Coupled CH₃ tops in 3-methyl-3-buten-2-one

In 3-methyl-3-buten-2-one (SMILES C=C(C)C(C)=O), with the dihedral O–C–C–C(also bonded to H and H) near 180°, top 1 is a CH₃ on C and top 2 a CH₃ on C, with top 2 nearer to the O atom. Let φᵢ be top i's angle from the potential's minimum, right-handed about the bond that points out to it. With pᵢ = −i∂/∂φᵢ, yᵢ = 1 − cos 3φᵢ and sᵢ = sin 3φᵢ, the model on the torus is, in cm⁻¹,

H = 5.41p₁² + 5.39p₂² − 0.29p₁p₂ + 309y₁ + 241y₂ + 6y₁y₂ − 7s₁s₂.

The potential was fitted to MP2/def2-TZVP energies of relaxed structures (rms error 5 cm⁻¹), and the kinetic terms come from the moments of inertia; the rounded numbers define H. Each pᵢ is conserved modulo 3. Let E(σ₁,σ₂) be the lowest level with pᵢ ≡ σᵢ, and bound E(0,0), E(1,0), E(0,1), E(1,1) and E(1,−1) well enough to order them. All claims are about this model, not about experiment.

Bounds, including derived ones and the separated tops' levels, are rounded outwards (lower ones down, upper ones up), unless marked ≈. The percentage comes from the printed numbers.

First separate the tops, using −0.29p₁p₂ ≥ −0.145(p₁² + p₂²), 6y₁y₂ ≥ 0 and −7s₁s₂ ≥ −3.5(s₁² + s₂²). Then H ≥ h₁ + h₂, with h₁ = 5.265p₁² + 309y₁ − 3.5s₁² and h₂ = 5.245p₂² + 241y₂ − 3.5s₂². Plane waves with a bounded tail give their two lowest levels from below: h₁ has 81.7 and 238.781 for σ = 0, and 81.7 and 238.744 for σ = ±1; h₂ has 71.472 and 208.15 for σ = 0, and 71.476 and 208.013 for σ = ±1. The sum of the two tops' lowest levels bounds a sector's lowest level. The smaller sum with one top excited, β, bounds its next level.

sector | separable bound | β
(0,0) | 153.172 | 289.85
(1,0) | 153.172 | 289.85
(0,1) | 153.176 | 289.713
(1,1) | 153.176 | 289.713
(1,−1) | 153.176 | 289.713

Against the upper bound E(0,0) ≤ 156.985403 found below, this is 3.81 too low (2.4% of E(0,0), in 400 ms), whereas the product state closest to the last Ritz vector below gives E(0,0) ≤ 156.98610, 0.00070 higher. Switching on one coupling at a time (uncertified), −0.29p₁p₂ moves the level by −0.013 and leaves a slack of 2.0; 6y₁y₂ moves the level by 0.13 and leaves a slack of 0.13; −7s₁s₂ moves the level by −0.0090 and leaves a slack of 1.7.

In waves with pᵢ = σᵢ + 3kᵢ, the diagonal is the kinetic energy plus 556, and the elements for a step in (p₁, p₂) are −157.5 for ±(3, 0), −123.5 for ±(0, 3), 3.25 for ±(3, 3) and −0.25 for ±(3, −3). Keep |kᵢ| ≤ M. The Ritz vector's mean and variance, evaluated exactly, go into Temple's inequality with β. In the table it first beats the separable bound at M = 3, where it is 157.129 − 135.03/(289.85 − 157.129) ≈ 156.11 for E(0,0). Differences between sectors are taken before the levels' bounds are rounded.

M | E(0,0) | E(1,0) − E(0,0) | E(0,1) − E(0,0) | E(1,1) − E(1,−1) | time
1 | [0, 208] | [−216, 211] | [−215, 210] | [−231, 231] | 9 ms
2 | [142, 162] | [−20, 20] | [−20, 19] | [−23, 23] | 20 ms
3 | [156.1, 157.2] | [−1.4, 1.1] | [−1.2, 1.1] | [−1.7, 1.7] | 30 ms
4 | [156.963, 156.988] | [−0.040, 0.028] | [−0.025, 0.029] | [−0.049, 0.049] | 50 ms
5 | [156.98515, 156.98543] | [0.00034, 0.00123] | [0.00361, 0.00422] | [−0.0007, 0.0007] | 70 ms
6 | [156.985400, 156.985403] | [0.0009253, 0.0009314] | [0.0039432, 0.0039469] | [−4.9×10⁻⁶, 4.8×10⁻⁶] | 100 ms
7 | [156.985402, 156.985403] | [0.00092961, 0.00092965] | [0.0039452, 0.0039453] | [−4.5×10⁻⁸, −0.5×10⁻⁸] | 100 ms
8 | [156.985402, 156.985403] | [0.00092963, 0.00092964] | [0.0039452, 0.0039453] | [−2.5383×10⁻⁸, −2.5285×10⁻⁸] | 200 ms
9 | [156.985402, 156.985403] | [0.00092963, 0.00092964] | [0.0039452, 0.0039453] | [−2.5335×10⁻⁸, −2.5333×10⁻⁸] | 300 ms

The sign of E(1,0) − E(0,0) is fixed at M = 5, the sign of E(0,1) − E(0,0) is fixed at M = 5 and the sign of E(1,1) − E(1,−1) is fixed at M = 7. The last row's bounds also put E(0,1) − E(1,0) in [0.0030155, 0.0030156] and E(1,1) − E(0,1) in [0.00092963, 0.00092964], so the order in 3-methyl-3-buten-2-one is E(0,0) < E(1,0) < E(0,1) < E(1,1) < E(1,−1). The splitting E(1,0) − E(0,0) is 27.869 to 27.870 MHz. For independent tops the splittings would add; here the mean of E(1,±1) departs from that by an amount in [6.39×10⁻⁹, 6.40×10⁻⁹]. Alone, and uncertified, −0.29p₁p₂ would make E(1,1) − E(1,−1) equal to −2.8×10⁻⁸, and −7s₁s₂ to 1.2×10⁻¹².

Gaps and ratios use the printed bounds unless stated. Intermediate decimals and uncertified values are each rounded from full precision. The conclusions use the row M = 9.